A static Holstein distortion of the t–J model on the chain at n = 1/2

Spin-½ electrons move on an infinite one-dimensional lattice with sites A and B in each cell, and the operators c are projected so that no site is doubly occupied. Each cell's bonds, with the far end's cell offset in brackets, are A–B, B–A(1). Each site has two bonds.

  H = Σ_bonds [−t T_ij + J(S_i·S_j − (1/4) n_i n_j)],

with T_ij = Σ_σ (c†_iσ c_jσ + h.c.), n_i = n_i↑ + n_i↓ and S_i the spin at i. Here t = 1 and J = 0.4. There are n = 1/2 electrons per site, or 1 per cell, and e is the ground-state energy per site. A static distortion adds u n_i to H on A, and subtracts it on B, at an elastic cost Ku² per site, with |u| ≤ 4. For which K does the minimum of Φ = e(u) + Ku² provably lie at u ≠ 0, and where?

Bounds on e, Φ and |u| are rounded outwards (lower ones down, upper ones up), and the limits on K down. Gaps come from the printed numbers.

Lower bounds come from Anderson's argument. In a symmetry-averaged state equivalent terms have equal means, so one cell of H − μ Σ n_i has the same mean as any cluster operator h with the same total coefficient for each type of term. That mean is at least the lowest level of h over all particle numbers. All sites are equivalent. At u ≠ 0 only the symmetries that keep the distortion count, so some types split. The coefficients are optimized on the sites A0 B0 A1 B1 A2, and then on A0 B0 A1 B1 A2 B2 A3 B3 A4, there with T_ij and S_i·S_j allowed on further pairs, in 3 s a point. Sites are named by position, so B1 is site B of cell 1. Upper bounds are from matrix-product states of bond dimension up to 56. The gap between the two is given relative to the energy 0.6552 that the undistorted trial state gains over uncorrelated sites, filled at random. At u = 0 these have energy −0.0250.

At u = 0, with sites numbered from 1 as listed, the coefficients on five sites, at μ = −0.28, round to
  h = −0.69(T_12 + T_45)/2 − 1.31(T_23 + T_34)/2 + 0.41(S_1·S_2 + S_4·S_5)/2 + 0.39(S_2·S_3 + S_3·S_4)/2 − 0.02(n_1 n_2 + n_4 n_5)/2 − 0.18(n_2 n_3 + n_3 n_4)/2 + 0.09(n_1 + n_5)/2 + 0.29(n_2 + n_4)/2 + 0.18 n_3.
With 0, 1, 2, … electrons the lowest levels are about 0.00, −0.84, −1.148, −1.148, −0.89, −0.03. The proved minimum gives e ≥ [−1.1483 − 0.28]/2 ≥ −0.7142.

At u = 2, the coefficients on five sites, at μ = 0.43, round to
  h = −0.67(T_12 + T_45)/2 − 1.33(T_23 + T_34)/2 + 0.2(S_1·S_2 + S_4·S_5)/2 + 0.6(S_2·S_3 + S_3·S_4)/2 − 0.01(n_1 n_2 + n_4 n_5)/2 − 0.19(n_2 n_3 + n_3 n_4)/2 + 1.57 n_3 − 2.43(n_2 + n_4)/2.
The levels are about 0.00, −1.57, −2.896, −2.894, −2.887, −1.44. The proved minimum gives e ≥ [−2.8957 + 0.43]/2 ≥ −1.2329. A separate certificate, not shown, has less rounded coefficients, and its own minimum over all particle numbers gives −1.2328.

The table's other lower bounds, including all those on 9 sites, come from separate certificates that are not shown. Unless stated otherwise, what follows uses the better lower bound in each row.
u | lower bound, 5 sites | lower bound, 9 sites | upper bound | gap
0 | −0.7142 | −0.6921 | −0.6802 | 1.8%
0.25 | −0.7258 | −0.7049 | – | –
0.5 | −0.7584 | −0.7408 | −0.7356 | 0.79%
1 | −0.8754 | −0.8650 | −0.8627 | 0.35%
1.5 | −1.0399 | −1.0337 | −1.0322 | 0.23%
2 | −1.2328 | −1.2287 | −1.2277 | 0.15%
2.5 | −1.4430 | −1.4400 | −1.4393 | 0.11%
3 | −1.6641 | −1.6618 | −1.6612 | 0.092%
4 | −2.1254 | −2.1240 | – | –

The lattice distorts if some trial state has Φ below the lower bound at u = 0:
  u = 0.5: (−0.6921 + 0.7356)/0.5² proves it for K < 0.174
  u = 1: (−0.6921 + 0.8627)/1² proves it for K < 0.170
  u = 1.5: (−0.6921 + 1.0322)/1.5² proves it for K < 0.151
  u = 2: (−0.6921 + 1.2277)/2² proves it for K < 0.133
  u = 2.5: (−0.6921 + 1.4393)/2.5² proves it for K < 0.119
  u = 3: (−0.6921 + 1.6612)/3² proves it for K < 0.107
So u ≠ 0 for every K < 0.174. The bound from five sites would reach K < 0.148. If the trial energy at u = 0 were exact, the limit would be 0.221.

A symmetry reverses u, and e is concave in u since H is linear in it. So between grid points e lies above the chords of the lower bounds. At K = 0.14 the best trial state has Φ ≤ −0.8627 + 0.14 × 1² ≤ −0.7227.
range of u | slope of the chord | Φ is at least | verdict
0 to 0.25 | −0.0512 | −0.6968 | excluded
0.25 to 0.5 | −0.1436 | −0.7058 | excluded
0.5 to 1 | −0.2484 | −0.7268 | possible
1 to 1.5 | −0.3374 | −0.7309 | possible
1.5 to 2 | −0.39 | −0.7187 | excluded
2 to 2.5 | −0.4226 | −0.6687 | excluded
2.5 to 3 | −0.4436 | −0.5650 | excluded
3 to 4 | −0.4622 | −0.4018 | excluded
Solving for the crossings, and rounding outwards, leaves 0.71 ≤ |u| ≤ 1.45.

At K = 0.096, u = 2 gives Φ ≤ −0.8437, which leaves 1.92 ≤ |u| ≤ 2.43. At K = 0.3, u = 0 gives Φ ≤ −0.6802, which leaves |u| ≤ 0.39. At K = 0.9, u = 0 gives Φ ≤ −0.6802, which leaves |u| ≤ 0.15.